Weighted clusters for the spin-1/2 Heisenberg model in a field on a modulated simple cubic lattice, J = (1, 0.5, 1, 0.4), h = 2.5

Spins 1/2 sit on an infinite simple cubic lattice with a periodic pattern of couplings. Its 3D cell has seven sites (A1, A2, B, C1, C2, D1, D2), and B(0,1,0) is B shifted by (0,1,0) cells. Each cell's 21 bonds form four symmetry classes:
class 1, J₁ = 1: A1–B, A1–B(0,1,0), A1–B(−1,1,0), A2–B, A2–B(1,0,0), A2–B(0,1,0) (making sheets)
class 2, J₂ = 0.5: A1–C1, A1–C1(0,−1,0), A1–C1(1,−1,0), A2–C2, A2–C2(1,0,0), A2–C2(1,−1,0) (making sheets)
class 3, J₃ = 1: C1–D1, C1–D1(−1,0,0), C1–D1(−1,1,0), C2–D2, C2–D2(−1,0,0), C2–D2(0,−1,0) (making sheets)
class 4, J₄ = 0.4: D1–D2(0,0,−1), D1–D2(1,0,−1), D1–D2(0,1,−1) (making sheets)
H = Σ J Sᵢ·Sⱼ − h Σ Sᶻᵢ counts each bond once, with h = 2.5 and ħ = 1. Bound the ground-state energy per site, e.

Bounds are rounded outwards (lower ones down, upper ones up), and the levels in the term-by-term sum down. Gaps and percentages come from the printed numbers.

Let c₁, c₂, c₃, c₄ be the means of ⟨S·S⟩ over each class and m(A), m(B), m(C), m(D) those of ⟨Sᶻ⟩ over each letter's sites. Then e = (6/7)c₁ + (3/7)c₂ + (6/7)c₃ + (6/35)c₄ − (5/7)m(A) − (5/14)m(B) − (5/7)m(C) − (5/7)m(D). Let each bond take the field (5/9)|J| from an A site, (5/12)|J| from a B site, (5/9)|J| from a C site and (25/42)|J| from a D site. One bond splits by its total Sᶻ, with levels −0.25 ± √(0.5² + (5/72)²), −17/72, 53/72 in class 1; −0.375, 0.125, −11/72, 29/72 in class 2; −0.25 ± √(0.5² + (5/252)²), −41/126, 52/63 in class 3; −0.3, 0.1, −29/210, 71/210 in class 4. Term by term, e ≥ −(6/7) × 0.7548 − (6/7) × 0.375 − (6/7) × 0.7504 − (3/7) × 0.3 > −1.7402.

Any state bounds e from above. These repeat a unit along the given cell vectors, perhaps with commuting or disjoint gates on top, so that interval arithmetic can evaluate them on the infinite lattice.
optimized unit | repeated by | e ≤
14 unentangled spins | (1,1,−2) (1,0,0) (0,1,0) | −0.9246
14 spins with 42 commuting gates exp(−iθSᶻSᶻ), one a bond, in local axes | (1,1,−2) (1,0,0) (0,1,0) | −0.9859
one 16-site and one 12-site cluster | (2,−2,0) (1,0,−1) (0,2,0) | −0.9352
one 16-site and one 12-site cluster joined by seven 4-site gates | (2,−2,0) (1,0,−1) (0,2,0) | −0.9577

For Anderson's cluster bound, spread one cell's total couplings, 6 for c₁, 3 for c₂, 6 for c₃, 1.2 for c₄, −5 for m(A), −2.5 for m(B), −5 for m(C) and −5 for m(D), over the matching terms in a cluster, to make an operator W. Averaged over its symmetry copies, ⟨W⟩ = 7e in the ground state, so e ≥ λ/7 for its lowest eigenvalue λ. The weights can be tuned, and other terms added with weights that cancel over equivalent places, since neither changes that average. These are five of 36 clusters tried with tuned weights, each the best trade-off of bound and simplicity in its size range, except IV, picked as a weaker contrast:
I, a square with four of its 16 neighbours: A1, C1, D1, C1(1,−1,0), B(0,1,0), D2(0,0,−1), A1(1,0,0), A1(0,1,0)
II, a hexagon with four of its 20 neighbours: A1, C1, D1, C1(1,0,0), A1(1,0,0), B(0,1,0), A1(0,1,0), C1(1,−1,0), A2, D2(0,1,−1)
III, A1 with its six neighbours and four further sites: A1, C1, C1(0,−1,0), C1(1,−1,0), D1, D1(−1,0,0), D1(0,−1,0), D2(0,0,−1), B, B(0,1,0), B(−1,1,0)
IV, D1 with its six neighbours and four further sites: D1, C1, C1(1,0,0), C1(1,−1,0), A1, A1(1,0,0), A1(0,1,0), B(0,1,0), D2(0,0,−1), D2(1,0,−1), D2(0,1,−1)
V, A1 with its six neighbours and seven further sites: A1, C1, C1(0,−1,0), C1(1,−1,0), D1, D1(−1,0,0), D1(0,−1,0), D2(0,0,−1), B, B(0,1,0), B(−1,1,0), D1(1,−1,0), D1(−1,1,0), D1(−1,−1,0)

The table has certified lower bounds on e, with the number of free weights in brackets. The gap is from a row's best bound to the best trial state's energy, relative to that energy's magnitude, 0.9859.
cluster | sites | bonds by class | equal weights | tuned weights | added pair terms | added three-site terms | gap | seconds
I | 8 | 3+4+2+1 | −1.3367 | −1.1792 (4) | −1.1783 (12) | −1.1780 (38) | 19% | 1
II | 10 | 4+6+3+1 | −1.2610 | −1.1149 (9) | −1.1149 (29) | −1.1149 (105) | 13% | 2
III | 11 | 3+3+6+3 | −1.1053 | −1.0832 (1) | none free | none free | 9.9% | 0.9
IV | 11 | 3+6+3+3 | −1.4152 | −1.1324 (1) | none free | none free | 15% | 0.8
V | 14 | 3+3+9+3 | −1.0989 | −1.0657 (3) | −1.0647 (9) | not run | 8.0% | 20
On V, tuned weights close 29% of the gap from −1.0989 and added pair terms 0.88%. The 10 sites of II beat the 11 of IV by 0.0175.

Number the sites of V from 1 to 14. Each row's terms share its weight evenly.
for | terms | equal weight | mean in a ground state of that W | tuned weight
c₁ | 1–9, 1–10, 1–11 | 6 | −0.307 | 6
c₂ | 1–2, 1–3, 1–4 | 3 | −0.111 | 3
c₃ | 2–5, 2–6, 3–6, 3–7, 4–5, 4–7 | 4 | −0.342 | 4.8
c₃ | 2–13, 3–14, 4–12 | 2 | −0.010 | 1.2
c₄ | 5–8, 6–8, 7–8 | 1.2 | −0.289 | 1.2
m(A) | 1 | −5 | 0.189 | −5
m(B) | 9, 10, 11 | −2.5 | 0.173 | −2.5
m(C) | 2, 3, 4 | −5 | 0.269 | −5
m(D) | 5, 6, 7 | −15/7 | −0.042 | −3.7
m(D) | 8 | −5/7 | 0.308 | −0.7
m(D) | 12, 13, 14 | −15/7 | 0.434 | −0.6
Equal weights let m(D) be −0.042 on site 5 but 0.434 on the equivalent site 12. Tuning gives these two terms the weights −1.2 and −0.20, and both means become 0.232 in a mixture of the tuned W's lowest states. For total Sᶻ = 1, 2, 3, 4, 5, W's lowest levels are −7.2904, −7.4167, −7.4603, −7.4089, −7.1176, and no other sector goes below the least of them. With these rounded weights, interval Cholesky factorization proves W ≥ −7.4603, so e ≥ −1.0658. The table's −1.0657 comes from a separate certificate, with the weights tuned to seven decimals.

That optimum still tells apart operators that the lattice makes equivalent. Added terms equalize the set below, the best of up to four tried, using one of the six further free weights.
added terms | mean beforehand | weight
SˣSˣ + SʸSʸ on 5–9, 5–11, 6–9, 6–10, 7–10, 7–11 | −0.164 | 0.5
SˣSˣ + SʸSʸ on 9–12, 9–14, 10–12, 10–13, 11–13, 11–14 | −0.190 | −0.5
The eleven earlier weights are now 6, 3, 4.7, 1.3, 1.2, −5, −2.5, −5, −3.7, −0.7, −0.6. With this rounding, W ≥ −7.4538, so e ≥ −1.0649, a gain of 0.0009. The table's −1.0647 comes from a separate certificate, with all nine free weights tuned to seven decimals.

The best lower bound is the table's entry for V with added pair terms, whose certificate isn't printed. So −1.0647 ≤ e ≤ −0.9859, which is 0.0613 to 0.1401 below the unentangled state's −0.9246.
uncertified mean | optimum of cluster V | best trial state | difference × coefficient in e
c₁ | −0.2941 | −0.2229 | 0.0610
c₂ | −0.1340 | −0.1087 | 0.0108
c₃ | −0.2263 | −0.1736 | 0.0452
c₄ | −0.2035 | −0.1042 | 0.0170
m(A) | 0.1980 | 0.3081 | −0.0786
m(B) | 0.1825 | 0.0464 | 0.0486
m(C) | 0.2195 | 0.2172 | 0.0016
m(D) | 0.2280 | 0.2657 | −0.0269
The last column adds up to 0.0787, which differs from cluster V's gap of 0.0788 owing to rounding.

Retuning cluster III, without added terms, at other values of h gives these bounds, beside some of its uncertified means:
h | e ≥ | m(A) | m(B) | m(C) | m(D)
1 | −0.8793 | 0.10 | 0.02 | 0.07 | 0.05
1.5 | −0.9250 | 0.06 | 0.22 | 0.15 | 0.08
2 | −0.9915 | 0.18 | 0.09 | 0.16 | 0.14
3 | −1.1962 | 0.25 | 0.19 | 0.25 | 0.23
3.5 | −1.3369 | 0.28 | 0.25 | 0.35 | 0.35
4.5 | −1.7059 | 0.37 | 0.26 | 0.47 | 0.49
Used as a trial state at another h, the original ground state has energy e + (−(2/7)m(A) − (1/7)m(B) − (2/7)m(C) − (2/7)m(D))(h − 2.5), which can't be below that row's bound. Since e ≤ −0.9859, h = 3.5 gives (2/7)m(A) + (1/7)m(B) + (2/7)m(C) + (2/7)m(D) ≤ (−1.3369 + 0.9859)/(−1) ≤ 0.351 and h = 1 gives (2/7)m(A) + (1/7)m(B) + (2/7)m(C) + (2/7)m(D) ≥ (−0.8793 + 0.9859)/1.5 ≥ 0.071.